How strongly is ⁴⁰Ca⁺–²⁰Ne bound?

Let ρ = r/(3.8 Å) > 0 be the scaled separation in ⁴⁰Ca⁺–²⁰Ne, and u = 1/ρ. At rotational quantum number J, in cm⁻¹,

H = −B d²/dρ² + BJ(J + 1)u² + V, B = 0.08758, V = −94.6u⁴ − 63.2u⁶ − 536.7u⁸ + 1188.5u¹⁰ − 741.9u¹² + 151.4u¹⁴.

B belongs to the reduced mass 13.33 daltons. V was fitted to counterpoise-corrected CCSD(T) energies in a diffuse triple-zeta basis from 3.0 to 6.4 Å (rms error 0.4% of the depth), so its coefficients are not the true long-range constants. The rounded numbers define H, whose continuum starts at 0.

Bound the lowest energy E at J = 0, and find the highest J at which H has a negative eigenvalue. All claims are about this model, not about experiment.

Bounds, including the tabulated min U and any figure marked "at least" or "at most", are rounded outwards (lower ones down, upper ones up). The percentages below come from the printed numbers.

V is lowest at u = 0.9850 (r = 3.858 Å), so E ≥ −96.88. The harmonic quantum there is 23.10. For any W(u), H = B(−d/dρ + W)(d/dρ + W) + U at J = 0, with U = V − 0.08758(W² + u² dW/du), so E ≥ min U. The wall 151.4u¹⁴ keeps U bounded below only if W has degree at most 7, with a top coefficient of at most 41.6 in size. With a constant and one power, the bounds and their slack (the distance to the best upper bound below, −85.7754) are:

W | min U | slack/zero-point energy (11.1)
32 − 33u | −94.1 | 75%
32 − 34u² | −91.3 | 50%
31.7 − 35u³ | −88.5 | 25%
23.2 − 25.5u⁴ | −88.9 | 28%
15.3 − 17u⁵ | −90.4 | 42%
11 − 11.8u⁶ | −91.7 | 53%
7.1 − 8u⁷ | −92.8 | 63%

The best of these has U ≈ −88.008 + 194.340u³ − 85.404u⁴ − 170.486u⁶ − 536.700u⁸ + 1188.500u¹⁰ − 741.900u¹² + 151.400u¹⁴, with minima −88.01 at u = 0 and −88.49 at u = 0.98. Each row below adds the power for which the search found the highest bound (the time is for its last solution alone):

added | W | min U | slack | time
u | 29.95 + 8.8u − 41.7u³ | −87.6 | 16% | 200 ms
u⁷ | −18.5156 + 110.0281u − 105.0652u³ + 9.6346u⁷ | −85.7827 | 0.066% | 300 ms
u² | 31.1708 − 66.0688u + 213.95044u² − 195.2998u³ + 12.33191u⁷ | −85.7794 | 0.036% | 200 ms
u⁵ | barely better | – | – | 200 ms
u⁴ | −25.83476 + 475.27576u − 1592.62484u² + 2703.92983u³ − 2364.01128u⁴ + 839.49197u⁵ − 40.14226u⁷ | −85.7777 | 0.021% | 200 ms
u⁶ | −31.2923 + 524.48909u − 1766.22832u² + 3016.35682u³ − 2670.36113u⁴ + 996.43222u⁵ − 33.60005u⁶ − 39.71238u⁷ | −85.7776 | 0.020% | 200 ms

From above, ρ^131 exp(−126.7ρ) has ⟨uⁿ⟩ = 253.4ⁿ(262 − n)!/262!. Its kinetic energy is 5.3866 and ⟨V⟩ = −84.7038 − 54.8011 − 457.7587 + 1012.8921 − 641.8718 + 135.1147, so E ≤ −85.741. With the same exponential, Ritz's method gives −85.7741 with ρ^130 to ρ^133 and −85.7754 with ρ^128 to ρ^137. The dissociation energy of ⁴⁰Ca⁺–²⁰Ne thus lies in [85.7754, 85.7776] cm⁻¹, at least 88.5% of the well's depth. The harmonic level, min V plus half the quantum or −85.33, is too high by at least 0.44.

Rotation unbinds the pair once 0.08758J(J + 1) + U/u² ≥ 0 everywhere. With W = 0, V/u² ≥ −107.666, which rules out J ≥ 35. With W = 33.5u − 43u³,

U/u² ≈ −101.2206 + 169.0158u² − 225.1354u⁴ − 536.7000u⁶ + 1188.5000u⁸ − 741.9000u¹⁰ + 151.4000u¹² ≥ −101.6119,

and 0.08758·34·35 = 104.2202 rules out J ≥ 34. At J = 33, 60 powers of ρ give an energy of at most −0.466. So the last bound rotational level of ⁴⁰Ca⁺–²⁰Ne has J = 33.

Gaps and ratios use the printed bounds unless stated. Intermediate decimals and uncertified values are each rounded from full precision, but the harmonic level uses the printed min V and quantum. The final lower bound is that of the W with 8 adjustable terms.